27 + 2 unequal charges on the sphere S³ with the Coulomb repulsion 1/r

29 classical particles lie on the unit sphere in ℝ⁴: 27 of kind A with charge q = 1 and 2 of kind B with charge q = 2. A pair at chord distance r has the energy qq′ times 1/r. Enclose the lowest total energy E₀.

Bounds are rounded outwards (lower ones down, upper ones up). Unless stated otherwise, gaps come from the printed bounds.

With t = x·y = 1 − r²/2, two unit charges have f(t) = 1/(2 − 2t)^(1/2). The zonal polynomials of S³ are P₁ = t, P₂ = (4t² − 1)/3, P₃ = 2t³ − t, P₄ = (16t⁴ − 12t² + 1)/5, … By the addition theorem, Σ_ij z_i z_j P_k(t_ij) ≥ 0 for any weights z.

First take z = q. Then any h = Σ c_k P_k ≤ f with c₁, c₂, … ≥ 0 gives E₀ ≥ [961c₀ − 35h(1)]/2, as Σq = 31 and Σq² = 35. That is the Delsarte–Yudin problem for M = 961/35 ≈ 27.457 equal particles. If their low multipoles vanished, a particle's partners would have Σ t^j = M⟨t^j⟩ − 1, with the uniform average ⟨t^j⟩, that is −1, 5.8643, −1, 2.4321, −1, 1.1451, … The best h of degree m touches f at the nodes t of their Gauss or Radau rule, with weights w, and proves 17.5 Σ w f. The table uses the unrounded t and w.
m | t (w) | f(t) | lower bound
1 | −0.038 (26.46) | 0.6941 | 321.3
2 | −1 (5.08), 0.191 (21.37) | 0.5000, 0.7862 | 338.5
3 | −0.537 (12.41), 0.403 (14.04) | 0.5704, 0.9155 | 348.89
4 | −1 (1.65), −0.349 (13.54), 0.477 (11.27) | 0.5000, 0.6087, 0.9779 | 351.50
5 | −0.775 (4.81), −0.186 (12.02), 0.515 (9.63) | 0.5307, 0.6493, 1.016 | 352.407

A single h touches f at the same t for all pairs, whatever their charges. Instead give pairs of the kinds a and b their own h_ab = c_ab + Σ G_k[a, b] P_k ≤ f. If the matrices G_k are positive semidefinite, each multipole term T_k = ½ Σ_ij q_i q_j G_k[a_i, a_j] P_k(t_ij) is nonnegative, and E is a constant plus Σ_pairs qq′(f − h_ab) + Σ T_k. A certificate of degree 4, checked in interval arithmetic, is
h_AA = 0.800559 + 0.51584 P₁ + 0.33462 P₂ + 0.18301 P₃ + 0.06367 P₄
h_AB = 0.79493 + 0.49046 P₁ + 0.29626 P₂ + 0.1418 P₃ + 0.0407 P₄
h_BB = 0.787878 + 0.46633 P₁ + 0.2623 P₂ + 0.10987 P₃ + 0.02602 P₄
The G_k pass an exact positivity test, with determinants 6.6×10⁻⁷, 8.4×10⁻⁷, 6.9×10⁻⁸, 2.0×10⁻⁷. The constant is qq′c_ab for each pair, less ½q² Σ_k G_k[a, a] for each particle:
E₀ ≥ 351 × 0.800559 + 108 × 0.79493 + 4 × 0.787878 − 13.5 × 1.09714 − 4 × 0.86452 = 351.730691.

Semidefinite programs give the best certificates. The middle columns are the dual optimum's nearest shell with at least 0.05 partners, as t (partners), and are uncertified.
degree | A around A | A around B | B around B | lower bound | seconds
1 | −0.029 (26) | −0.064 (27) | −0.099 (1) | 321.4 | 0.05
2 | 0.204 (21.01) | 0.15 (21.65) | 0.093 (1) | 338.6 | 0.07
4 | 0.504 (10.71) | 0.386 (13.6) | −1 (0.97) | 351.732 | 0.1
5 | 0.551 (8.78) | 0.397 (13.29) | −0.986 (1) | 352.758 | 0.2
6 | 0.547 (8.93) | 0.434 (11.21) | 0.301 (0.34) | 352.800 | 0.2
10 | 0.554 (8.65) | 0.416 (11.45) | 0.3 (0.71) | 352.842 | 0.3
18 | 0.555 (8.64) | 0.415 (11.49) | 0.302 (0.69) | 352.843 | 0.7

The best of 800 numerical descents has its nearest pairs in these ranges (up to four in a row).
pairs | t (partners) | energy of all such pairs
A around A | 0.65 to 0.36 (8.52), 0.27 (0.15), 0.21 to −0.48 (12.44), −0.57 to −0.9 (4.89) | 269.767912
A around B | 0.47 to 0.37 (12), −0.08 to −0.13 (2), −0.22 to −0.38 (9), −0.5 (1) | 80.999977
B around B | −0.5 (1) | 2.312114
So 352.843 ≤ E₀ ≤ 353.081. Relative to the correlation energy (the 39.93 saved over random positions), the gap is 1.7% with a single h of degree 5, and with matrices 79% at degree 1, 36% at 2, 3.4% at 4, 0.81% at 5, 0.70% at 6, 0.60% at 10 and 0.60% at 18.

From unrounded values, the last gap comes from f − h on AA pairs (56%), T₆ (13%), T₅ (13%), f − h on AB pairs (4%) and other terms, each no larger (14% in all). In the degree-18 certificate, the top eigenvectors of G₁, G₂, …, times the charges, weight a B 1.88, 1.7, 1.45, 1.1, 0.59 times as much as an A, against the charge ratio 2.